4-state Potts model on the ABC-stacked triangular lattice, with J₁, J₂, J₃ and J₄

The infinite ABC-stacked triangular lattice consists of the integer points (x, y, z) with x − y ≡ z mod 3, with metric R² = x² + xy + y² + 4z². Each site has one of 4 colours s, and H = Σ J δ(sᵢ, sⱼ), counting each pair once, with couplings labelled by symmetry class.

class | R² | example | pairs per site
1 | 3 | (0,0,0) to (1,1,0) | 3
2 | 5 | (0,0,0) to (1,0,1) | 3
3 | 8 | (0,0,0) to (0,2,1) | 3
4 | 9 | (0,0,0) to (3,0,0) | 3

Bound the ground-state energy per site, E₀, for (J₁, J₂, J₃, J₄) = (12, 1, 6, −1), (8, −9, 8, 6), (20, 16, 6, 7) and (10, 11, 8, −2).

With spatial averages P = ⟨δ(sᵢ, sⱼ)⟩, the energy per site is E = 3J₁P₁ + 3J₂P₂ + 3J₃P₃ + 3J₄P₄. An inequality that holds in every state of a small cluster can be averaged over all the cluster's symmetry images. That makes it a linear constraint on these moments in any configuration, periodic or not. Below, a, b, c, … are the values on a cluster's sites, in order, and brackets give the classes of their pairs. Each step adds a constraint that the last optimum violates, and minimizes E again. The steps were picked from a wider search, with the final certificate known.

For (12, 1, 6, −1), E = 36P₁ + 3P₂ + 18P₃ − 3P₄. Term by term, E ≥ −3 at the moments (P₁, P₂, P₃, P₄) = (0, 0, 0, 1).
On the 5-site cluster a (0,0,0), b (1,1,0), c (−1,2,0), d (1,0,1), e (0,2,1) [ab, ac, bc, de in class 1; ad, bd, be, ce in 2; ae, cd in 3], unit weights give ⟨Σ N²⟩ = 5 + 8P₁ + 8P₂ + 4P₃ ≥ 4+1+1+1, or L₁ = −1 + 4P₁ + 4P₂ + 2P₃ ≥ 0. Here N is the total weight of the sites of one colour, and 4 integers with a given sum have the least Σ N² when as equal as possible. It was −1 at the last optimum; now linear programming gives E ≥ −9/4 at (0, 1/4, 0, 1).
On the triangle a (0,0,0), b (3,0,0), c (1,0,1) [ac in 2; bc in 3; ab in 4], weights −1, 1, 1 give ⟨Σ N²⟩ = 3 − 2P₂ + 2P₃ − 2P₄ ≥ 1, or L₂ = 1 − P₂ + P₃ − P₄ ≥ 0. It was −1/4; now E ≥ −3/2 at (0, 1/4, 0, 3/4).
On the octahedron a (0,0,0), b (1,1,0), c (−1,2,0), d (1,0,1), e (−1,1,1), f (0,2,1) [ab, ac, bc, de, df, ef in 1; ad, ae, bd, bf, ce, cf in 2; af, be, cd in 3], unit weights give ⟨Σ N²⟩ = 6 + 12P₁ + 12P₂ + 6P₃ ≥ 4+4+1+1, or L₃ = −2 + 6P₁ + 6P₂ + 3P₃ ≥ 0. It was −1/2; now E ≥ −1 at (0, 1/3, 0, 2/3).
The certificate is E + 1 = 3L₂ + L₃ + 30P₁ + 12P₃, in which no term is negative. From above, a search of periodic cells suggests colour 1 where y + 4z ≡ 0, 3 mod 8; colour 2 for 1, 6; colour 3 for 2, 5; otherwise colour 4 (8-site cell). Per cell 0 of 24, 8 of 24, 0 of 24 and 16 of 24 pairs are alike, which matches the optimum, so E₀ = −1.
Relative to the ordering energy (a uniformly random configuration’s energy minus this one’s), 27/2 + 1 = 29/2, the gap went 14%, 8.6%, 3.4%, 0, and dropping one constraint reopens it to 6.9% (L₂) or 3.4% (L₃). For general couplings the multipliers are −3J₄ on L₂, (J₂ − J₄)/2 on L₃, 3J₁ − 3J₂ + 3J₄ on P₁ and (6J₃ + 9J₄ − 3J₂)/2 on P₃. Varying J₂ alone, the proof holds for −1 ≤ J₂ ≤ 9. Above 9 the structure is beaten by colour 1 where 2x + z ≡ 0 mod 6; colour 2 for 1; colour 3 for 2, 3; otherwise colour 4 (6-site cell), with moments (0, 2/9, 2/9, 1).

For (8, −9, 8, 6), E = 24P₁ − 27P₂ + 24P₃ + 18P₄. With L₁ to L₃, E ≥ −27 at (0, 1, 0, 0).
On (0,0,0), (1,1,0), (1,0,1) [ab in 1; ac, bc in 2], weights 1, 1, −1 give ⟨Σ N²⟩ = 3 + 2P₁ − 4P₂ ≥ 1, or L₄ = 1 + P₁ − 2P₂ ≥ 0. It was −1; now E ≥ −27/2 at (0, 1/2, 0, 0).
On the tetrahedron a (2,−1,0), b (0,0,0), c (1,1,0), d (1,0,1) [ab, ac, bc in 1; ad, bd, cd in 2], weights 1, 1, 1, −1 give ⟨Σ N²⟩ = 4 + 6P₁ − 6P₂ ≥ 1+1, or L₅ = 1 + 3P₁ − 3P₂ ≥ 0. It was −1/2; now E ≥ −10 at (1/3, 2/3, 0, 0).
The certificate is E + 10 = 3L₄ + 7L₅ + 24P₃ + 18P₄. Take colour 1 where x + 2y − z ≡ 0 mod 9; colour 2 for 3; otherwise colour 3 (3-site cell). Per cell 3 of 9, 6 of 9, 0 of 9 and 0 of 9 pairs are alike, which matches the optimum, so E₀ = −10.
Relative to the ordering energy, 39/4 + 10 = 79/4, the gap went 86%, 18%, 0, and dropping one constraint reopens it to 5.1% (L₄) or 18% (L₅). The simpler choice of colour 1 everywhere has moments (1, 1, 1, 1), so the certificate's nonzero terms are L₅ = 1, P₃ = 1 and P₄ = 1, and it lies 7·1 + 24·1 + 18·1 = 49 above the lower bound.

For (20, 16, 6, 7), E = 60P₁ + 48P₂ + 18P₃ + 21P₄. With L₁ to L₅, E ≥ 12 at (0, 0, 2/3, 0).
On a (2,−1,0), b (0,0,0), c (3,0,0), d (1,1,0), e (1,0,1) [ab, ac, ad, bd, cd in 1; ae, be, de in 2; ce in 3; bc in 4], unit weights give ⟨Σ N²⟩ = 5 + 10P₁ + 6P₂ + 2P₃ + 2P₄ ≥ 4+1+1+1, or L₆ = −1 + 5P₁ + 3P₂ + P₃ + P₄ ≥ 0. It was −1/3; now E ≥ 44/3 at (1/9, 0, 4/9, 0).
On a (0,0,0), b (1,1,0), c (−1,2,0), d (2,2,0), e (0,3,0), f (1,0,1), g (−1,1,1), k (2,1,1), l (0,2,1), m (1,3,1), with [ab] for δ(a, b), add these lines, whose means follow the arrows:
  [ab] + [ac] + [bc] + [bd] + [be] + [ce] + [de] + [fg] + [fk] + [fl] + [gl] + [kl] + [km] + [lm] → 14P₁
  2[bl] + [af] + [ag] + [bf] + [bk] + [cg] + [cl] + [dk] + [dm] + [el] + [em] → 12P₂
  [al] + [bg] + [bm] + [dl] → 4P₃
  [ae] + [cd] + [fm] + [gk] → 4P₄
Over 4¹⁰ states the least sum is 4, so L₇ = −2 + 7P₁ + 6P₂ + 2P₃ + 2P₄ ≥ 0. It was −1/3; now E ≥ 16 at (0, 1/3, 0, 0).
The certificate is E − 16 = 2L₃ + 6L₇ + 6P₁ + 9P₄. Take colour 1 at (0,0,0); colour 2 at (0,2,1); colour 3 at (1,1,0); otherwise colour 4, with periods (1,0,1), (3,−2,−1), (1,2,−1) (4-site cell). Per cell 0 of 12, 4 of 12, 0 of 12 and 0 of 12 pairs are alike, which matches the optimum, so E₀ = 16.
Relative to the ordering energy, 147/4 − 16 = 83/4, the gap went 19%, 6.4%, 0, and dropping one constraint reopens it to 6.4% (L₇). Dropping just L₃ costs nothing. As P₃ = L₃ − L₇ + P₁ + 2P₄, and P₃ ≥ 0 always, any configuration within ε of E₀ has 0 ≤ P₃ ≤ (1/2)ε.

For (10, 11, 8, −2), E = 30P₁ + 33P₂ + 24P₃ − 6P₄. With L₁ to L₇, E ≥ 4 at (1/3, 0, 0, 1).
The certificate is E − 4 = 5L₃ + 3P₂ + 9P₃ + 6(1 − P₄). Take colour 1 where 2x + z ≡ 0 mod 6; colour 2 for 1; colour 3 for 2, 4; otherwise colour 4 (6-site cell). Per cell 6 of 18, 0 of 18, 0 of 18 and 18 of 18 pairs are alike, which matches the optimum, so E₀ = 4.
Relative to the ordering energy, 81/4 − 4 = 65/4, dropping one constraint reopens the gap to 15% (L₃). For general couplings the multipliers are J₁/2 on L₃, 3J₂ − 3J₁ on P₂, (6J₃ − 3J₁)/2 on P₃ and −3J₄ on (1 − P₄). Varying J₂ alone, the proof holds for J₂ ≥ 10.

The searches whose results were kept took 0.9 s.